Delsarte–Yudin and Cohn–Woo three-point bounds for 12 particles on the sphere S³ with the Riesz repulsion 1/r²

N = 12 classical particles lie on the unit sphere in ℝ⁴, and r is the chord between two. The energy E sums 1/r² over all 66 pairs, and E₀ is its minimum.

Bounds are rounded outwards (lower ones down, upper ones up) after allowing for numerical error, which can move even a round value. The percentages that pairs and triples leave or close come from the printed bounds, and shares of the slack are rounded so that they add up.

With t = x·y = 1 − r²/2, a pair has f(t) = 1/(2 − 2t). The zonal polynomials of S³ are P₁ = t, P₂ = (4t² − 1)/3, P₃ = 2t³ − t, P₄ = (16t⁴ − 12t² + 1)/5, … By the addition theorem, each structure factor S_k = 1 + (1/6) Σ_pairs P_k(t) is a sum of squares. For h = Σ c_k P_k,
E = 72 c₀ − 6 h(1) + Σ_pairs (f − h) + 6 Σ_(k≥1) c_k S_k,
so E₀ ≥ 72 c₀ − 6 h(1) if h ≤ f and c₁, c₂, … ≥ 0.

Where should h touch f? The uniform moments are ⟨t^j⟩ = 0, 1/4, 0, 1/8, … If S₁ to S_m vanished, a particle's 11 partners would have Σ t^j = 12⟨t^j⟩ − 1 = −1, 2, −1, 1/2, … up to j = m. Rule m, the Gauss or Radau quadrature for these sums, puts w partners at each root t of a polynomial. As f's derivatives are nonnegative, its Hermite interpolant there is an h ≤ f. Each has c_k ≥ 0, and proves E₀ ≥ 6 Σ w f. The last column is the rule's own 1 + Σ w P_(m+1)(t), which no real configuration can make negative. All entries are calculated from the unrounded t and w.
m | polynomial | t (w) | f(t) | lower bound | S_(m+1)
1 | 11t + 1 | −1/11 (11) | 0.4583 | 30.24 | −2.5
2 | (t + 1)(10t − 1) | −1 (1.91), 1/10 (9.09) | 0.2500, 0.5556 | 33.16 | −1.8
3 | 7t² + 3t − 1 | −0.649 (3.94), 0.220 (7.06) | 0.3033, 0.6412 | 34.3333 | 0.69
At m = 4 the rule needs w = −3.0 at t = −1. Rule 3 has S₅ = 2.9, S₆ = 0.81, S₇ = −0.27, S₈ = 1.2, S₉ = 1.2. Imposing S_k ≥ 0 up to k = 16 gives 34.3677.

For an explicit h of degree 3, round the nodes to −0.6, −0.6, 0.2, 0.2 (doubled where h is tangent). Calculated unrounded and shown to 5 decimals, f's divided differences are
order 0: 0.3125, 0.3125, 0.625, 0.625
order 1: 0.19531, 0.39063, 0.78125
order 2: 0.24414, 0.48828
order 3: 0.30518
h = 0.3125 + 0.19531(t + 0.6) + 0.24414(t + 0.6)² + 0.30518(t + 0.6)²(t − 0.2)
= 0.49561 + 0.5249t + 0.54932t² + 0.30518t³
= 0.63293 + 0.67749 P₁ + 0.41199 P₂ + 0.15259 P₃.
Here f − h = (t + 0.6)²(t − 0.2)² f⁽⁴⁾(ξ)/24 ≥ 0, h(1) = 1.875 and E₀ ≥ 34.32.

Could real particles follow rule 3? Call its shells A, B. The polynomials ℓ_a = Σ ℓ_ak P_k that are 1 on shell a and 0 on the others are 0.2534 − 1.1508 P₁, 0.7466 + 1.1508 P₁. Sums of their products would be uniform averages, so a pair in shell c, at t, would carry 12 Σ ℓ_ak ℓ_bk P_k(t)/n_k − ℓ_a(1)δ_bc − ℓ_b(1)δ_ac triangles with the other sides a and b, where n_k = 1, 4 counts harmonics. The table uses the unrounded t and ℓ.
ab on c | Gram determinant | count
AA on A | −0.809 | −0.012
AB on A | 0.295 | 2.95
BB on A | 0.419 | 4.111
AA on B | 0.295 | 1.645
AB on B | 0.419 | 2.293
BB on B | 0.876 | 3.769
The count is negative for AA on A. About one particle, each of its B partners would see others at azimuthal cosines −0.733 (×2.293), 0.18 (×3.769), so (from the unrounded values) their structure factors on S² would start 0, 0, 0.3, 1.11, 3.02, 0.02, −0.16, first negative at k = 7.

For three distinct particles x, y, z let u = x·y, v = x·z, p = y·z − uv and q = (1 − u²)(1 − v²). The zonal polynomials of the azimuths about x become Q₀ = 1, Q₁ = p, Q₂ = (3p² − q)/2, Q₃ = (5p³ − 3pq)/2, Q₄ = (35p⁴ − 30p²q + 3q²)/8, Q₅ = (63p⁵ − 70p³q + 15pq²)/8, … Averaged over triples, M_k[i, j] = 10⟨u^i v^j Q_k⟩ + ⟨u^(i+j) (1 − u²)^k⟩ is positive semidefinite, by the same addition theorem, and the Gram determinant requires q ≥ p². A semidefinite program adds this up to total degree D, and interval arithmetic verifies its bound.
D | moments | nearest shells t (w) with w > 0.06, uncertified | lower bound | seconds
6 | 22 | −0.68 (3.3), −0.36 (0.8), 0.23 (6.8) | no gain | 0.1
8 | 40 | −0.67 (3.5), −0.31 (0.7), 0.23 (6.8) | 34.3719 | 0.3
10 | 66 | −0.69 (3), −0.47 (0.9), −0.1 (0.5), 0.23 (6.5), 0.36 (0.2) | 34.3955 | 0.3
12 | 101 | −0.76 (1.3), −0.61 (2), −0.33 (0.9), 0.15 (1), 0.25 (5.7) | 34.4133 | 2.0
14 | 146 | …, −0.64 (2), −0.37 (1.1), −0.12 (0.2), 0.22 (4.5), 0.27 (2.1) | 34.41457 | 7.9
16 | 203 | …, −0.51 (1.6), −0.29 (0.3), −0.03 (0.4), 0.23 (5.1), 0.28 (1.4) | 34.41873 | 20

The best of 1000 numerical descents has, numerically, the same distances around every particle. Its pairs lie at t = −0.745 (×12), −0.510 (×12), 0.019 (×6), 0.235 (×12), 0.255 (×24), where f = 0.2865, 0.3312, 0.5099, 0.6540, 0.6710 (at the unrounded t). Its verified energy gives 34.41873 ≤ E₀ ≤ 34.42365. Random positions average 66.00, so the correlation energy (the amount that the upper bound saves) is 31.58. Pairs alone leave 0.18% of the correlation energy. Triples close 0% of that at D = 6, 7.5% at D = 8, 49.7% at D = 10, 81.5% at D = 12, 83.8% at D = 14 and 91.2% at D = 16, leaving 0.016%.

At D = 12 the gain over pairs (uncertified) falls to 39% without M₁, 18% without M₂, 92% without M₃ and 21% without M₄. It stays above 95% without any one of q ≥ p², M₀ and M₅. These tests don't cover the other constraints. At D = 16, S₁ to S₇ are 0, 0.0018, 0.0011, 0.86, 2.6, 0.91, 0.16 in the relaxed optimum (where 0 means under 10⁻⁴) and 0, 0.0015, 0, 0.88, 2.5, 0.90, 0.18 in the trial. On the trial, the certificate's slack comes from M₄ (60%), penalized triangles (20%), M₂ (9%) and smaller terms (11%). No pair's slack can exceed the gap, so interval bounds on it show that a ground state has every r ≥ 0.6.